Is there a complete gap above band 1 of a rectangular lattice with plane group p2mm?

An atom in the infinite continuum has H = −∇² + V with

V = 0.8 cos x + 0.8 cos x cos y.

The coordinates are the phases bᵢ·r of the cell's reciprocal basis, so ∇² = ∂x² + 1.5∂y², with energies in units of ħ²b₁²/2m. Reciprocal vectors G = (h, j) have integer entries, and |G|² = h² + 1.5j². Bound Δ = min E₂(k) − max E₁(k), over the whole Brillouin zone of the primitive cell.

Bounds are rounded outwards (lower ones down, upper ones up), and squared distances are rounded up. Percentages and bounds on Δ come from the printed numbers, unless marked “before rounding” or “by slope”.

Term by term, V ≥ v = −(0.8×1 + 0.8×1) = −1.6.

Symmetry and time reversal leave 1/4 of the zone, a quadrilateral with corners Γ = (0, 0), X = (1/2, 0), Y = (0, 1/2) and S = (1/2, 1/2), where |k|² ≤ 5/8. Plane waves up to a cutoff give upper bounds. On the rest H(k) ≥ d(G) = (|G| − |k|max)² − 1.6. If every d exceeds 1, subtracting Σ V|G⟩⟨G|V/(d − 1) over them (Schur) gives a lower matrix, whose levels below 1 are lower bounds at every k. Where a coarse search puts the edges, the two matrices give:

G² up to | waves | least d | E₁ at S | E₂ at Y
4 | 11 | (√5.5 − 0.791)² − 1.6 ≈ 0.8 | ≤ −0.088, no lower bound | ≤ 0.290, no lower bound
9 | 23 | (√10 − 0.791)² − 1.6 ≈ 4.0 | [−0.1389, −0.1326] | [0.2754, 0.2768]
17.5 | 51 | (√22 − 0.791)² − 1.6 ≈ 13.6 | [−0.135839, −0.135836] | [0.276172, 0.276173]

With 51 waves, the symmetry points and corners show that Δ ≤ 0.277 + 0.136 = 0.413:

k | levels for V = 0 | E₁ | E₂
Γ | 0, 1 (×2) | [−0.353, −0.352] | [0.926, 0.927]
X | 1/4 (×2) | [−0.315, −0.314] | [0.508, 0.509]
Y | 3/8 (×2) | [−0.157, −0.156] | [0.276, 0.277]
S | 5/8 (×4) | [−0.136, −0.135] | [0.379, 0.380]

In between, use that H(k) − |k|² is affine in k. Cut the domain into six cells and freeze the lowest state of each centre. Its energy is at least E₁ and convex in k, so the corners prove E₁ ≤ −0.040:

corners | top Ritz value there
Γ, Y, (1/4, 1/4) | −0.318, −0.040, −0.239
Γ, X, (1/4, 1/4) | −0.298, −0.240, −0.250
(1/4, 1/4), Y, (1/4, 1/2) | −0.197, −0.105, −0.110
(1/4, 1/4), (1/4, 1/2), S | −0.191, −0.112, −0.075
(1/4, 1/4), X, (1/2, 1/4) | −0.225, −0.294, −0.230
(1/4, 1/4), (1/2, 1/4), S | −0.217, −0.226, −0.051

For E₂, cut the domain afresh, and in each cell add to the lower matrix a large multiple of the projector on the centre's lowest state. That has rank one, so the least eigenvalue μ is still at most E₂. For any point c, μ − |k − c|² is concave in k, so its least value at the corners bounds the whole cell. With rounded entries this gives E₂ ≥ 0.225:

corners | μ there | c | squared distance to c | least difference
Γ, (0, 1/4), (1/4, 1/4) | 0.921, 0.561, 0.571 | (0.11, 0.25) | 0.106, 0.013, 0.020 | 0.548
Γ, X, (1/4, 1/4) | 0.879, 0.444, 0.576 | (0.48, 0.02) | 0.231, 0.001, 0.133 | 0.443
(0, 1/4), Y, (1/8, 3/8) | 0.540, 0.225, 0.374 | Y | 0.094, 0, 0.040 | 0.225
(0, 1/4), (1/8, 3/8), (1/4, 1/4) | 0.561, 0.365, 0.582 | (1/8, 3/8) | 0.040, 0, 0.040 | 0.365
(1/4, 1/4), Y, S | 0.534, 0.251, 0.350 | (0.15, 0.5) | 0.104, 0.023, 0.123 | 0.227
(1/4, 1/4), X, S | 0.575, 0.500, 0.265 | (0.5, 0.41) | 0.101, 0.253, 0.013 | 0.247

Conversely, E₁ ≥ −0.1358386 at S and E₂ ≤ 0.2761727 at Y, so Δ ≤ 0.4120113. The slack is the distance to that, as a share of its size. Now bisect the worst cell repeatedly, each half keeping its parent's bound if that is better. Here the corner values and distances aren't rounded. For comparison, the last column uses only that √(E + 1.6) has slope at most 1 in k, with at least as many cells.

cells | max E₁ ≤ | min E₂ ≥ | Δ ≥ | slack | time | Δ ≥, by slope
2 + 2 | 0.061 | 0.179 | 0.118 | 71% | 10 ms | −1.636
6 + 6 | −0.040 | 0.225 | 0.265 | 36% | 64 ms | −0.797
24 + 24 | −0.1278 | 0.2756 | 0.4034 | 2.1% | 0.2 s | −0.063
100 + 100 | −0.1358324 | 0.2761722 | 0.4120046 | 0.0016% | 0.9 s | 0.249

So 0.4120046 ≤ Δ ≤ 0.4120113, and the gap is complete. Before rounding, the cutoff's uncertainty in the two levels behind the upper bound makes up 44% of this interval. Discarding the cells whose bounds rule them out puts the maximum within 0.013 of S and the minimum within 0.002 of Y, up to symmetry, so the gap is indirect.

The same proof at other depths gives:

V scaled by | max E₁ | min E₂ | Δ
0.25 | [0.463, 0.464] | [0.340, 0.341] | [−0.124, −0.122]
0.5 | [0.280, 0.282] | [0.348, 0.351] | [0.066, 0.071]
0.75 | [0.079, 0.080] | [0.318, 0.320] | [0.238, 0.241]
1 | [−0.1358386, −0.1358324] | [0.2761722, 0.2761727] | [0.4120046, 0.4120113]

The gap opens between 0.25 and 0.5 times this depth.